First hole band in a continuum model of twisted bilayer MoTe₂ at 4.5°, with a 10 meV bias

Take a moiré period of 4.5 nm and a mass of 0.6 mₑ, rounded so that a wave p = (h, j), in reciprocal vectors 60° apart, costs 165|p|² = 165(h² + hj + j²) meV. Summing over g = (1, 0), (−1, 1), (0, −1), and with illustrative couplings, one valley's holes see −22 Σ cos(g·r + 75°) + 5 in layer 1 and −22 Σ cos(g·r − 75°) − 5 in layer 2. Tunnelling out of layer 2 multiplies by −9 Σ exp(iq·r), over q = (−1/3, −1/3), (2/3, −1/3), (−1/3, 2/3). Bloch vector k has p = k + G + K in layer 1 and k + G − K in layer 2, with K = (1/3, 1/3). G is any reciprocal vector. With bands E₁(k) ≤ E₂(k) ≤ …, bound the first one's width W and the gap Δ = min E₂ − max E₁, and test whether the band is topological.

Bounds not marked as approximate are rounded outwards (lower ones down, upper ones up), scaled squared distances up and margins down. Percentages and bounds on W and Δ come from the printed numbers.

The potential is at least −51.7 and the tunnelling at most 27 in norm, so H ≥ 165|p|² − 78.7. Using that on the waves beyond a cutoff, in the Schur complement, gives a lower matrix to set against Ritz's. At Γ and ±K, combine each wave with its turns by 120°, which takes (1, 0) to (−1, 1), and by 240°, weighted by 1, ωᵐ and ω²ᵐ, with ω = exp(2πi/3). H conserves this rotation index m, and the waves with |p|² ≤ 1/3 give these small matrices:

k | m | layer: diagonal entry | size of coupling | lowest level ≤ | with more waves
Γ | 0 | 1: 55 + 5 − 22 cos 75° ≈ 54.31; 2: 55 − 5 − 22 cos 75° ≈ 44.31 | 18 | 30.7 | [28.9, 29.0]
Γ | 1 | 1: 55 + 5 − 22 cos 195° ≈ 81.25; 2: 55 − 5 − 22 cos 195° ≈ 71.25 | 9 | 66.0 | [59.8, 59.9]
Γ | 2 | 1: 55 + 5 − 22 cos 315° ≈ 44.44; 2: 55 − 5 − 22 cos 315° ≈ 34.44 | 9 | 29.2 | [28.0, 28.1]
K | 0 | 1: 55 + 5 − 22 cos 75° ≈ 54.31; 2: −5 | 9√3 | −8.8 | [−12.8, −12.7]
K | 1 | 1: 55 + 5 − 22 cos 315° ≈ 44.44 | – | 44.5 | [41.2, 41.3]
K | 2 | 1: 55 + 5 − 22 cos 195° ≈ 81.25 | – | 81.3 | [75.0, 75.1]
−K | 0 | 1: 5; 2: 55 − 5 − 22 cos 75° ≈ 44.31 | 9√3 | −0.4 | [−4.3, −4.2]
−K | 1 | 2: 55 − 5 − 22 cos 315° ≈ 34.44 | – | 34.5 | [31.4, 31.5]
−K | 2 | 2: 55 − 5 − 22 cos 195° ≈ 71.25 | – | 71.3 | [65.6, 65.7]

In the whole zone |k| ≤ 1/√3, and one lower matrix serves for all levels below 43 if the omitted waves lie higher:

waves | omitted waves at least | upper − lower for E₁ and E₂ at the corners
24 | 165(√(13/3) − 1/√3)² − 78.7 ≈ 295 | up to about 0.33
42 | 165(√(19/3) − 1/√3)² − 78.7 ≈ 542 | up to about 0.0025

The rotations and a mirror with complex conjugation leave 1/6 of the zone, a triangle with corners Γ = (0, 0), K′ = (2/3, −1/3) and K = (1/3, 1/3) (K′ is equivalent to −K). Cut it into cells, and let μ ≤ E₁ be the lower matrix's least eigenvalue. For any point c, μ − 165|k − c|² is concave in k, so its least value at the corners bounds the whole cell. With rounded entries, four triangles give E₁ ≥ −16.3:

corners | μ there | c | 165 × squared distance to c | least difference
Γ, (1/3, −1/6), (1/6, 1/6) | 28.0, 5.6, −0.9 | (0.21, 0.08) | 11.2, 7.6, 1.0 | −2.0
(1/6, 1/6), (1/3, −1/6), K | −0.9, 5.6, −12.8 | (0.33, 0.19) | 5.2, 20.8, 3.5 | −16.3
(1/3, −1/6), (1/2, 0), K | 5.6, −3.2, −12.8 | (0.33, 0.19) | 20.8, 5.4, 3.5 | −16.3
(1/3, −1/6), K′, (1/2, 0) | 5.6, −4.3, −3.2 | (0.59, −0.18) | 10.4, 3.0, 4.1 | −7.3

From above, freeze each cell's lowest state at its centre. Its energy is convex in k, so the corners prove E₁ ≤ 31.2:

corners | frozen state's energy there
Γ, (1/6, −1/12), (1/6, 1/6) | 31.2, 21.2, 3.2
(1/6, −1/12), (1/3, −1/6), (1/6, 1/6) | 19.0, 12.1, 7.6
(1/6, 1/6), (1/3, −1/6), K | −0.3, 22.5, −10.3
(1/3, −1/6), K′, K | 11.2, 12.2, 11.6

E₂ is bounded from below like E₁, after adding to the lower matrix a large multiple of the projector on the centre's lowest state, which has rank one. Conversely, E₁ ≤ −12.764 at K, E₁ ≥ 28.031 at Γ and E₂ ≤ 16.168 at about (0.523, −0.049), found by the bisection below, so Δ ≤ −11.863 and W ≥ 40.795. The slack is the distance to that, as a share of it. Now bisect the worst cell repeatedly, each half keeping its parent's bound if that is better. Here the corner values and distances aren't rounded.

triangles, at most | min E₁ ≥ | max E₁ ≤ | min E₂ ≥ | W ≤ | slack | time
4 | −16.0 | 31.2 | 10.3 | 47.2 | 16% | 0.2 s
16 | −12.768 | 28.068 | 15.996 | 40.836 | 0.10% | 0.6 s
64 | −12.768 | 28.068 | 16.165 | 40.836 | 0.10% | 1.2 s

So 40.795 ≤ W ≤ 40.836 and −11.903 ≤ Δ ≤ −11.863 meV. The bands overlap in energy, so these bounds don't show that band 1 is separate, or decide its Chern number.

As the tunnelling varies from its 9 meV, these are the lowest state's m and the least margin by which it lies below the next:

tunnelling | Γ | K | −K
2 | 2, by 9.8 | 0, by 51 | 0, by 31
5 | 2, by 6.0 | 0, by 52 | 0, by 32
12 | 0, by 2.9 | 0, by 55 | 0, by 38
30 | 0, by 24 | 0, by 71 | 0, by 58

So bands 1 and 2 touch at Γ between 5 and 12.